A ladder of bounds on the lowest ¹Σ⁺, ³Σ⁺ and ³Π levels of FLi¹⁰⁺ at R = 1.25 bohr

Two electrons move in the continuum around fixed nuclei: F and Li are a distance R apart, where R = 1.25. In atomic units Ĥ = h₁ + h₂ + 1/r₁₂, with h = −∇²/2 − 9/r_F − 3/r_Li. Energies omit the nuclear repulsion, 27/1.25 = 21.6. The point group is C∞v, of whose rotations about the z axis only multiples of 45° are used to sort the states. In each of the sectors ¹Σ⁺ (totally symmetric), ³Σ⁺ and ³Π (transforming like x), the levels are E₀ ≤ E₁ ≤ …, with each multiplet counted once. Enclose E₀.

Bounds are rounded outwards (lower ones and ρ down, upper ones up). Percentage gaps come from the printed numbers.

The simplest bound unites the centres. With the hydrogen-like g_A = −∇²/2 − 12/r_A, h = (3/4)g_F + (1/4)g_Li, so dropping the repulsion and filling each g's shells gives at least −144 for singlets (1s²) and −90 for triplets (1s 2s). The states of h below −4.65 are counted by the eigenvalues above 1 of its Birman–Schwinger kernel. Expanding that in 1300 Sturmians, with a bound on the rest, shows that eigenvalue number 19 is at most 0.966, so there are only 18: 8×σ + 4×π + δ. Gaussian orbitals |i⟩ approximate those, and 3×π + 6×σ + δ more allow for correlation. Bounds on their residuals prove h ≥ Σ eᵢ|i⟩⟨i| − 4.65(1 − P), where P projects on all 32. These are the main ones used below, with their radius about the centre of charge, their mean inverse distance from each kind of centre (which shows where they sit) and their e:

orbital | √⟨r²⟩ | ⟨1/r_F⟩ | ⟨1/r_Li⟩ | e
1σ | 0.366 | 9.00 | 0.80 | −42.908
2σ | 0.636 | 1.89 | 1.54 | −13.670
1π | 0.662 | 2.26 | 0.79 | −12.448
3σ | 0.851 | 2.29 | 0.63 | −12.004
4σ | 0.95 | 1.30 | 2.80 | −10.726
2π | 1.1 | 1.05 | 1.09 | −7.342
5σ | 1.3 | 1.01 | 0.80 | −6.638
3π | 1.4 | 1.06 | 0.56 | −6.112
4π | 1.5 | 0.79 | 0.90 | −4.816

¹Σ⁺ has 14·15/2 (σ⊗σ) + 7·8/2 (π⊗π) + 2·3/2 (δ⊗δ) = 136 configurations. ³Σ⁺ has 14·13/2 (σ⊗σ) + 7·6/2 (π⊗π) + 2·1/2 (δ⊗δ) = 113 configurations. ³Π has 14·7 (σ⊗π) + 7·2 (π⊗δ) = 112 configurations. Without repulsion a configuration has its bare energy, the sum of its e. A state with an electron outside P is only known to lie above −42.908 − 4.65 = −47.558, a ceiling on every bound from these orbitals. Bazley's projection restores part of the repulsion: by Cauchy–Schwarz, 1/r₁₂ is at least the operator that is (Q r₁₂ Q)⁻¹ on a set Q of configurations and 0 elsewhere, so that replacement lowers every level.

Alone in Q, a configuration is lifted by 1/⟨r₁₂⟩, which is less than its true ⟨1/r₁₂⟩, while the others stay at their bare energies. The lowest few are:

sector | configuration | bare | ⟨r₁₂⟩ | bare + 1/⟨r₁₂⟩ | ⟨1/r₁₂⟩
¹Σ⁺ | (1σ)² | −42.908 − 42.908 = −85.816 | 0.2430 | −81.70 | 5.63
¹Σ⁺ | 1σ 2σ | −42.908 − 13.670 = −56.578 | 0.7443 | −55.23 | 1.88
¹Σ⁺ | 1σ 3σ | −42.908 − 12.004 = −54.912 | 0.6246 | −53.31 | 2.23
¹Σ⁺ | 1σ 4σ | −42.908 − 10.726 = −53.634 | 1.114 | −52.74 | 1.30
³Σ⁺ | 1σ 2σ | −42.908 − 13.670 = −56.578 | 0.7603 | −55.26 | 1.64
³Σ⁺ | 1σ 3σ | −42.908 − 12.004 = −54.912 | 0.6435 | −53.36 | 1.86
³Σ⁺ | 1σ 4σ | −42.908 − 10.726 = −53.634 | 1.123 | −52.74 | 1.16
³Σ⁺ | 1σ 5σ | −42.908 − 6.638 = −49.546 | 1.290 | −48.77 | 0.948
³Π | 1σ 1π | −42.908 − 12.448 = −55.356 | 0.5945 | −53.67 | 2.04
³Π | 1σ 2π | −42.908 − 7.342 = −50.250 | 1.174 | −49.40 | 1.03
³Π | 1σ 3π | −42.908 − 6.112 = −49.020 | 1.260 | −48.23 | 1.01
³Π | 1σ 4π | −42.908 − 4.816 = −47.724 | 1.560 | −47.08 | 0.786

With Q made of all configurations of the lowest orbitals (10 s in all), each sector's first two levels are bounded as follows:

orbitals | size of Q in ¹Σ⁺ | E₀ ≥ | E₁ ≥ | size of Q in ³Σ⁺ | E₀ ≥ | E₁ ≥ | size of Q in ³Π | E₀ ≥ | E₁ ≥
1 | 1 | −81.702 | −56.578 | 0 | −56.578 | −54.912 | 0 | −55.356 | −50.250
2 | 3 | −81.665 | −55.219 | 1 | −55.263 | −54.912 | 0 | −55.356 | −50.250
4 | 4 | −81.657 | −55.215 | 1 | −55.263 | −54.912 | 2 | −53.671 | −50.250
5 | 7 | −81.585 | −55.212 | 3 | −55.258 | −53.634 | 3 | −53.664 | −50.250
8 | 13 | −81.560 | −55.119 | 7 | −55.179 | −53.347 | 8 | −53.636 | −49.375
13 | 22 | −81.547 | −55.096 | 13 | −55.162 | −53.341 | 18 | −53.590 | −49.374
18 | 47 | −81.520 | −55.082 | 34 | −55.151 | −53.288 | 36 | −53.585 | −49.351
26 | 79 | −81.387 | −55.026 | 61 | −55.111 | −53.196 | 72 | −53.484 | −49.292
32 | 136 | −80.744 | −54.951 | 113 | −55.073 | −53.132 | 112 | −53.408 | −49.280

For a normalized ψ of K symmetrized correlated Gaussians, λ = ⟨Ĥ⟩ is an upper bound and r = (Ĥ − λ)ψ is the residual. If λ < ρ ≤ E₁, then (Ĥ − E₀)(Ĥ − ρ) ≥ 0, which gives Temple's E₀ ≥ λ − ‖r‖²/(ρ − λ). Even with half its kinetic energy, h is certified to stay above −90. So with T the electrons' kinetic energy and any s > 0, Ĥ + c ≥ (T + s)/2 for c = 180 + s/2. Dividing the product by Ĥ + c discounts the residual's short wavelengths, and gives the weighted bound E₀ ≥ λ − μ(ρ + c)/(ρ − λ) for a certified μ ≥ 2⟨r|(T + s)⁻¹|r⟩. Both norms are rounded up far enough to cover the rounding of λ.

¹Σ⁺ has ρ = −54.96, s = 50 and c = 205:

K | λ | ‖r‖² | μ | Temple's bound | weighted bound | seconds
1 | −72.939 | 3780 | 13.6 | −283.2 | −186.435 | 0.04
2 | −78.625 | 3310 | 3.65 | −218.5 | −101.767 | 0.07
4 | −79.931 | 2250 | 0.924 | −170.1 | −85.483 | 0.1
8 | −80.306 | 736 | 0.0720 | −109.4 | −80.733 | 0.3
16 | −80.3323 | 342 | 0.00652 | −93.9 | −80.3709 | 0.6
32 | −80.33470 | 110 | 0.000303 | −84.67 | −80.33650 | 1.6
64 | −80.3348209 | 41.6 | 1.03×10⁻⁵ | −81.98 | −80.3348819 | 3.3

In the last row ρ − λ = 25.3748209, so the weighted bound subtracts 1.03×10⁻⁵·150.04/25.3748209 ≤ 0.0000610.

³Σ⁺ has ρ = −53.14, s = 50 and c = 205:

K | λ | ‖r‖² | μ | Temple's bound | weighted bound | seconds
4 | −54.334 | 920 | 0.341 | −824.9 | −97.705 | 0.09
8 | −54.752 | 958 | 0.411 | −649.1 | −93.471 | 0.2
16 | −54.986 | 600 | 0.136 | −380.1 | −66.174 | 0.4
32 | −55.048 | 267 | 0.0174 | −195.0 | −56.433 | 0.9
64 | −55.0560 | 92.7 | 0.00120 | −103.5 | −55.1512 | 2.5
128 | −55.05653 | 40.5 | 0.000124 | −76.2 | −55.06636 | 8.1
256 | −55.05657 | 30.3 | 2.73×10⁻⁵ | −70.9 | −55.05874 | 29

In the last row ρ − λ = 1.91657, so the weighted bound subtracts 2.73×10⁻⁵·151.86/1.91657 ≤ 0.00217.

³Π has ρ = −49.28, s = 50 and c = 205 (its Gaussians also reach ³Φ, which Bazley's bound puts above −47.558):

K | λ | ‖r‖² | μ | Temple's bound | weighted bound | seconds
2 | −51.630 | 1850 | 2.72 | −838.9 | −231.868 | 0.1
4 | −52.938 | 1340 | 0.790 | −419.3 | −86.569 | 0.2
8 | −53.318 | 736 | 0.130 | −235.6 | −58.332 | 0.5
16 | −53.373 | 315 | 0.0155 | −130.4 | −53.963 | 1.2
32 | −53.3804 | 135 | 0.00155 | −86.4 | −53.4393 | 2.6
64 | −53.3810 | 47.4 | 0.000336 | −65.0 | −53.3938 | 5.5
128 | −53.38113 | 37.3 | 6.21×10⁻⁵ | −62.48 | −53.38349 | 16

In the last row ρ − λ = 4.10113, so the weighted bound subtracts 6.21×10⁻⁵·155.72/4.10113 ≤ 0.00236.

Here are the lower bounds together. In brackets is each one's gap to the best upper bound, relative to the ionization energy (the ion's ground energy, from a separate trial function, less this level's upper bound: −42.901 + 80.334 = 37.433 for ¹Σ⁺, −42.901 + 55.056 = 12.155 for ³Σ⁺, −42.901 + 53.381 = 10.480 for ³Π).

method | ¹Σ⁺ | ³Σ⁺ | ³Π
united centres | −144 (170%) | −90 (287%) | −90 (349%)
bare | −85.816 (15%) | −56.578 (13%) | −55.356 (19%)
Bazley, one configuration | −81.702 (3.7%) | −55.263 (1.7%) | −53.674 (2.8%)
Bazley, 32 orbitals | −80.744 (1.1%) | −55.073 (0.14%) | −53.408 (0.26%)
Temple | −81.98 (4.4%) | −70.9 (130%) | −62.48 (87%)
weighted | −80.3348819 (0.00016%) | −55.05874 (0.018%) | −53.38349 (0.023%)
E₀ ∈ | [−80.3348819, −80.3348209] | [−55.05874, −55.05657] | [−53.38349, −53.38113]

³Σ⁺ − ¹Σ⁺ is in [25.2760809, 25.2783119], and the first row whose bound on ³Σ⁺ proves that order is "bare". ³Π − ¹Σ⁺ is in [26.9513309, 26.9537519], and the first row whose bound on ³Π proves that order is "bare". Adding 21.6 for the centres puts ¹Σ⁺ above −58.735, at least 16.737 above separated ground-state F⁷⁺ + Li³⁺ (at most −(9 − 5/16)² ≤ −75.472, by a screened 1s² trial function). Adding 21.6 for the centres puts ³Σ⁺ above −33.459, at least 11.541 above separated ground-state F⁸⁺ + Li²⁺ (−81/2 − 9/2 = −45). The lowest triplet is ³Σ⁺, as the same methods give ³Π ≥ −53.38349, ³Δ ≥ −48.424 and at least −47.558 in every other sector. The last trial functions have these means, which are not bounds (Σ runs over the electrons, and equivalent centres are averaged):

state | kinetic energy | r₁₂ | 1/r₁₂ | Σ1/r_F | Σ1/r_Li
¹Σ⁺ | 75.522 | 0.256 | 5.312 | 17.374 | 1.602
³Σ⁺ | 46.704 | 0.882 | 1.394 | 10.566 | 2.687
³Π | 48.827 | 0.644 | 1.891 | 11.037 | 1.590